Exactly solvable pieces for the spin-2 Heisenberg model on the checkerboard lattice, J = (1, 1/2)

Spins 2 sit on the infinite checkerboard lattice (a square lattice with both diagonals in every other square). Its 2D cell has two sites (A1, A2), and A2(1,0) is A2 shifted by (1,0) cells. Each cell's six bonds form two symmetry classes:
class 1, J₁ = 1: A1–A2, A1–A2(1,0), A1–A2(0,1), A1–A2(1,1) (making a connected net)
class 2, J₂ = 1/2: A1–A1(0,1), A2–A2(1,0) (making chains)
H = Σ J Sᵢ·Sⱼ counts each bond once, with ħ = 1. Bound the ground-state energy per site, e.

Decimal bounds are rounded outwards (lower ones down, upper ones up). Gaps and percentages come from the printed numbers.

Let cₖ be the mean of ⟨S·S⟩ over class k. The classes have 2 and 1 bonds per site, so e = 2c₁ + (1/2)c₂. An operator inequality on a small piece, averaged over its symmetry copies, constrains c₁ and c₂ in any state. Minimizing e under such constraints gives a lower bound. A piece's sites are numbered as listed, and a sum of spins shares its letter with its quantum number.

Single bonds allow −6 ≤ c₁, c₂ ≤ 4, so e ≥ −15, with the optimum c = (−6, −6).

Stars.
(a) On the four-arm star {A1, A2, A2(1,0), A2(0,1), A2(1,1)}, K = S₂+S₃+S₄+S₅ and T = S₁+K give S₁·K = (1/2)T(T+1) − (1/2)K(K+1) − 3, with minimum −18 at (K, T) = (8, 6) (next −16 at (7, 5), then −14 at (6, 4)). Its four bonds of class 1 give 4c₁ ≥ −18, which the last optimum's −24 violates.
(b) On the six-arm star {A1, A2, A1(0,1), A1(0,−1), A2(1,0), A2(0,1), A2(1,1)}, K = S₂+…+S₇ and T = S₁+K give S₁·K = (1/2)T(T+1) − (1/2)K(K+1) − 3, with minimum −26 at (K, T) = (12, 10) (next −24 at (11, 9), then −22 at (10, 8)). Its bonds 1–2, 1–5, 1–6, 1–7 (class 1) and 1–3, 1–4 (class 2) give 4c₁ + 2c₂ ≥ −26, which the last optimum's −36 violates.
By (a) and (b), e = (1/4)(4c₁) + (1/4)(4c₁ + 2c₂) ≥ −9/2 − 13/2 = −11, now at c = (−9/2, −4).

Simplices.
(c) On the tetrahedron {A1, A2, A1(0,−1), A2(1,0)}, T = S₁+S₂+S₃+S₄ gives S₁·S₂ + S₁·S₃ + S₁·S₄ + S₂·S₃ + S₂·S₄ + S₃·S₄ = (1/2)T(T+1) − 12, with minimum −12 at T = 0 (next −11 at 1, then −9 at 2). Its bonds 1–2, 1–4, 2–3, 3–4 (class 1) and 1–3, 2–4 (class 2) give 4c₁ + 2c₂ ≥ −12, which the last optimum's −26 violates.
By (a) and (c), e = (1/4)(4c₁) + (1/4)(4c₁ + 2c₂) ≥ −9/2 − 3 = −15/2, now at c = (−9/2, 3).

Complete multipartite pieces.
(d) On the square {A1, A2, A1(0,−1), A2(1,0)} (opposite corners first), K = S₁+S₂, L = S₃+S₄ and T = K+L give K·L = (1/2)T(T+1) − (1/2)L(L+1) − (1/2)K(K+1), with minimum −20 at (K, L, T) = (4, 4, 0) (next −19 at (4, 4, 1)). Its bonds 1–4, 2–3 (class 1) and 1–3, 2–4 (class 2) give 2c₁ + 2c₂ ≥ −20, which the last optimum's −3 satisfies.
They gain nothing, as c = (−9/2, 3) still satisfies both inequalities kept for these pieces. The other is 4c₁ ≥ −20, from equal weights on the square {A1, A1(1,0), A2(1,0), A2(1,1)} (opposite corners first).

Pieces with weighted inner bonds.
(e) On the bow tie {A1, A2, A2(1,0), A2(0,1), A2(1,1)}, K = S₂+S₃, L = S₄+S₅, M = K+L and T = S₁+M give 2S₁·M + S₄·S₅ + S₂·S₃ = T(T+1) − M(M+1) + (1/2)L(L+1) + (1/2)K(K+1) − 18, with minimum −28 at (K, L, M, T) = (3, 3, 6, 4), (3, 4, 7, 5) and (4, 4, 8, 6) (next −27 at (2, 3, 5, 3) and (2, 4, 6, 4)), up to swapping like groups of sites. Its bonds 1–2, 1–3, 1–4, 1–5 (class 1) and 2–3, 4–5 (class 2), counted with their weights, give 8c₁ + 2c₂ ≥ −28, which the last optimum's −30 violates.
By (e), e = (1/4)(8c₁ + 2c₂) ≥ −7, now at c = (−43/10, 16/5).

Trial states give upper bounds.
Put A2 down and A1 up in every cell. Then 4 of 4 and 0 of 2 bonds are antiparallel, so c = (−4, 4) and e ≤ −6.
On each antiparallel bond, with i up and j down, now apply exp(−2iθ SˣᵢSʸⱼ), and write s = sin θ, u = cos θ. These gates commute, and a partner of spin S shortens a site's mean spin by u^(2S). Summing 2S over a site's partners gives m = 16. With g = uᵐ⁻¹, a gated bond's ⟨S·S⟩ is multiplied by gᵢgⱼ + s(gᵢ + gⱼ), and any other's by u^(2S) for each partner that its ends don't share:
  c₁ = −4u³⁰ − 8su¹⁵
  c₂ = 4u¹⁶
At s = 0.07, c ≈ (−4.25562, 3.84586) and e ≤ −6.5883.
Or isolate the square {A1, A1(1,0), A2(1,0), A2(1,1)}, repeated by (1,1) and (1,−1). Rotation-averaged ground states make all other bonds vanish. On {A1, A1(1,0), A2(1,0), A2(1,1)}, the levels are those of (d). So e ≤ (−20)/4 = −5.

Each row keeps the pieces above it, except in the last column. Gaps run from the exact fractions above to the −6.5883 of the gated state, relative to its magnitude.
pieces added | inequalities kept for these pieces (the strongest for each left side) | e ≥ | gap | e ≥ from these and single bonds
single bonds | 4 | −15.0000 | 128% | −15.0000
stars | 6 | −11.0000 | 67% | −11.0000
simplices | 1 | −7.5000 | 14% | −8.0000
complete multipartite pieces | 2 | −7.5000 | 14% | −12.5000
pieces with weighted inner bonds | 87 | −7.0000 | 6.2% | −7.0000
The last column also rests on:
  for simplices, e = (1/2)(−c₂) + (1/2)(4c₁ + 2c₂) ≥ −2 − 6 = −8
  for complete multipartite pieces, e = (1/4)(2c₁ + 2c₂) + (3/8)(4c₁) ≥ −5 − 15/2 = −25/2
Of the inequalities kept in all rows together, 90 aren't printed above, as no bound in the table needs them.

So −7.0000 ≤ e ≤ −6.5883. With e ≤ −6.5883, single bonds and the lettered inequalities force −4.500 ≤ c₁ ≤ −3.588; c₂ ≥ 1.176.

Varying J₂ alone also uses:
  2c₂ ≥ −10, from equal weights on the two-arm star {A1, A1(0,1), A1(0,−1)}
  20c₁ + 10c₂ ≥ −54, from weights 3 (1–2, 1–3, 1–4, 1–5, 1–6, 1–7) and 2 (2–3, 2–4, 3–4, 5–6, 5–7, 6–7) on the 7-site piece {A1, A2, A1(0,−1), A2(1,0), A1(0,1), A2(0,1), A2(1,1)}
The bound is then a broken line:
J₂ | optimal c | e ≥
0 to 1/2 | (−9/2, 4) | −9 + 4J₂
1/2 to 1 | (−43/10, 16/5) | −43/5 + (16/5)J₂
1 to 2 | (−1/5, −5) | −2/5 − 5J₂